Casimir inequalities for a spin-½ Heisenberg strip with three sites, one square and three pentagons per cell

Each cell n ∈ ℤ has spins aₙ, bₙ and cₙ of length ½ (ħ = 1), and

H = Σₙ [3 (aₙ·bₙ + bₙ·aₙ₊₁) + 2 (aₙ·cₙ + cₙ·aₙ₊₂ + cₙ·cₙ₊₁)].

Bound the ground-state energy per cell, e, in exact rationals by adding angular momenta.

Bounds and percentage ranges are rounded outwards (lower ends down, upper ends up), but a fraction's decimal after ≈ is rounded to the nearest. The gap and percentages come from the printed bounds.

Averaged over n, let x = ⟨aₙ·bₙ + bₙ·aₙ₊₁⟩/2, y = ⟨aₙ·cₙ + cₙ·aₙ₊₂⟩/2 and z = ⟨cₙ·cₙ₊₁⟩, so that e = 6x + 4y + 2z. A block here is two groups of spins, with one coupling inside each and one between them. The pairs in a group of total length A add up to [A(A + 1) − Σs(s + 1)]/2, and groups of lengths A ≥ B have a scalar product in [−B(A + 1), AB]. A block's lowest level, averaged over its images under the lattice's symmetries, is a linear inequality on the means, and a linear program combines these.

Single bonds give x ≥ −3/4, y ≥ −3/4 and z ≥ −3/4, so e ≥ −9/2 − 3 − 3/2 = −9.

Blocks of three spins:
- b₁·(a₁ + a₂) ≥ −½×(1 + 1), so x ≥ −1/2 (the last optimum had −3/4).
- c₁·(a₁ + a₃) ≥ −½×(1 + 1), so y ≥ −1/2 (was −3/4).
- c₂·(c₁ + c₃) ≥ −½×(1 + 1), so z ≥ −1/2 (was −3/4).
Then e = 6x + 4y + 2z ≥ −3 − 2 − 1 = −6. An optimal point is x = −1/2, y = −1/2, z = −1/2.

Blocks of four spins:
- a₂·(b₁ + b₂ + c₂) ≥ −½×(3/2 + 1), so 2x + y ≥ −5/4 (was −3/2).
- c₂·(c₁ + a₂ + c₃) ≥ −½×(3/2 + 1), so y + 2z ≥ −5/4 (was −3/2).
Then e = 3(2x + y) + (y + 2z) ≥ −15/4 − 5/4 = −5. An optimal point is x = −5/12, y = −5/12, z = −5/12. Such blocks of five or six gain nothing in x, y and z alone.

Bring in the uncoupled p = ⟨bₙ·cₙ + cₙ·bₙ₊₁⟩/2, q = ⟨bₙ·bₙ₊₁⟩ and r = ⟨bₙ·cₙ₊₁ + cₙ·bₙ₊₂⟩/2, which must cancel in the end:
- With b₁ + b₂ + c₂ of length ½ or 3/2, 3 a₂·(b₁ + b₂ + c₂) + b₁·b₂ + b₁·c₂ + b₂·c₂ is at least −9/4 − 3/4 = −3 or −15/4 + 3/4 = −3, so 6x + 3y + p + q + r ≥ −3.
- c₂·(c₁ + a₂ + c₃ + a₄) ≥ −½×(2 + 1), so y + z ≥ −3/4 (was −5/6).
- With c₁ + c₂ of length 0 or 1, −2 b₁·(c₁ + c₂) + c₁·c₂ is at least 0 − 3/4 = −3/4 or −1 + 1/4 = −3/4, so z − 2p − 2r ≥ −3/4.
- b₁·b₂ ≤ ½×½, so q ≤ 1/4.
Then e = (6x + 3y + p + q + r) + (1/2)(y + z) + (1/2)(y + 2z) + (1/2)(z − 2p − 2r) − q ≥ −3 − 3/8 − 5/8 − 3/8 − 1/4 = −37/8 = −4.625. An optimal point is x = −7/16, y = −1/4, z = −1/2, p = 1/16, q = 1/4, r = 1/16.

Bring in the uncoupled t = ⟨cₙ·cₙ₊₂⟩, which must cancel in the end:
- With c₁ + b₂ + b₃ + c₃ of length 0, 1 or 2, 4 a₃·(c₁ + b₂ + b₃ + c₃) + c₁·b₂ + c₁·b₃ + c₁·c₃ + b₂·b₃ + b₂·c₃ + b₃·c₃ is at least 0 − 3/2 = −3/2, −4 − 1/2 = −9/2 or −6 + 3/2 = −9/2, so 8x + 8y + 2p + q + 2r + t ≥ −9/2.
- c₁·c₃ ≤ ½×½, so t ≤ 1/4.
Then e = (2/3)(6x + 3y + p + q + r) + (1/4)(8x + 8y + 2p + q + 2r + t) + (17/12)z + (7/12)(z − 2p − 2r) − (11/12)q − (1/4)t ≥ −2 − 9/8 − 17/24 − 7/16 − 11/48 − 1/16 = −73/16 = −4.5625. An optimal point is x = −15/32, y = −3/16, z = −1/2, p = 1/16, q = 1/4, r = 1/16, t = 1/4.

All two-group blocks of up to six among nine consecutive spins (ordered a₁, b₁, c₁, a₂, …), with 16 unknowns, give e ≥ −4.4876 from 14 inequalities, a separate certificate that is not printed. The uncoupled p, q, r and t were picked with hindsight, by trying subsets of the means in this program's certificate.

From above, take products of blocks in which two groups at full length are coupled to their least total spin. The projection theorem gives the moments, and a bond between blocks has their product. Periods of 1, 2 and 3 cells were searched.
- Single spins, repeated every cell: point a₁ up and b₁, c₁ down. Then x = −1/4, y = −1/4 and z = 1/4, so e ≤ −2.
- Pairs, repeated every two cells: couple a₁ with b₁ to a singlet, so that ⟨a₁·b₁⟩ = −3/4; likewise c₁ with c₂; likewise a₂ with b₂. Then x = (−2×3/4 + 2×0)/4 = −3/8, y = 0 and z = (−3/4 + 0)/2 = −3/8, so e ≤ −3.
- Up to five spins, repeated every three cells: couple a₁ with b₁ to a singlet, so that ⟨a₁·b₁⟩ = −3/4; couple b₂ + b₃ (spin 1) with a₃ to total spin ½, pointing up, so that, for example, ⟨b₂·a₃⟩ = −1/2, ⟨bᶻ₂⟩ = 1/3 and ⟨aᶻ₃⟩ = −1/6; couple c₃ + c₅ (spin 1) with c₄ + a₅ (spin 1) to a singlet, so that, for example, ⟨c₃·c₄⟩ = −1/2. Then x = (−3/4 + 3×0 − 2×1/2)/6 = −7/24, y = (4×0 − 2×1/2)/6 = −1/6 and z = (−2×1/2 + 0)/3 = −1/3, so e ≤ −37/12 ≈ −3.0833.

Numerically, locally translation-invariant density matrices on 11 spins certify e ≥ −3.920 (0.9 s for the best cluster tried), and a matrix-product state of bond dimension 32 certifies e ≤ −3.822 (2 s). The gap between the rational bounds −4.4876 (from all two-group blocks) and −37/12 is 1.40, about 37% of |e| ≈ 3.822. By the numerical bounds, the rational lower bound's own error is 40 to 48% of that gap.

The matrix-product state has x = −0.4035, y = −0.1645, z = −0.3716, p = 0.0417, q = 0.1851, r = 0.0443 and t = 0.1723 (uncertified). Its excess over −73/16 is the sum of each inequality's slack times its multiplier:

inequality | slack | multiplier | product
6x + 3y + p + q + r ≥ −3 | 0.3566 | 2/3 | 0.2377
8x + 8y + 2p + q + 2r + t ≥ −9/2 | 0.4854 | 1/4 | 0.1214
z ≥ −1/2 | 0.1284 | 17/12 | 0.1819
z − 2p − 2r ≥ −3/4 | 0.2064 | 7/12 | 0.1204
q ≤ 1/4 | 0.0649 | 11/12 | 0.0595
t ≤ 1/4 | 0.0777 | 1/4 | 0.0194

These products, from the rounded means, add up to 0.7403.

With coupling J on the y and z bonds, e = 6x + 2Jy + Jz. Keep to coupled pairs. Other blocks then matter too:
- a₃·(c₁ + b₂ + b₃ + c₃) ≥ −½×(2 + 1), so x + y ≥ −3/4.

J | optimal x, y, z | e ≥
0 to 6 | −1/2, −1/4, −1/2 | −3 − J
6 to 12 | −1/4, −1/2, −1/4 | −3/2 − (5/4)J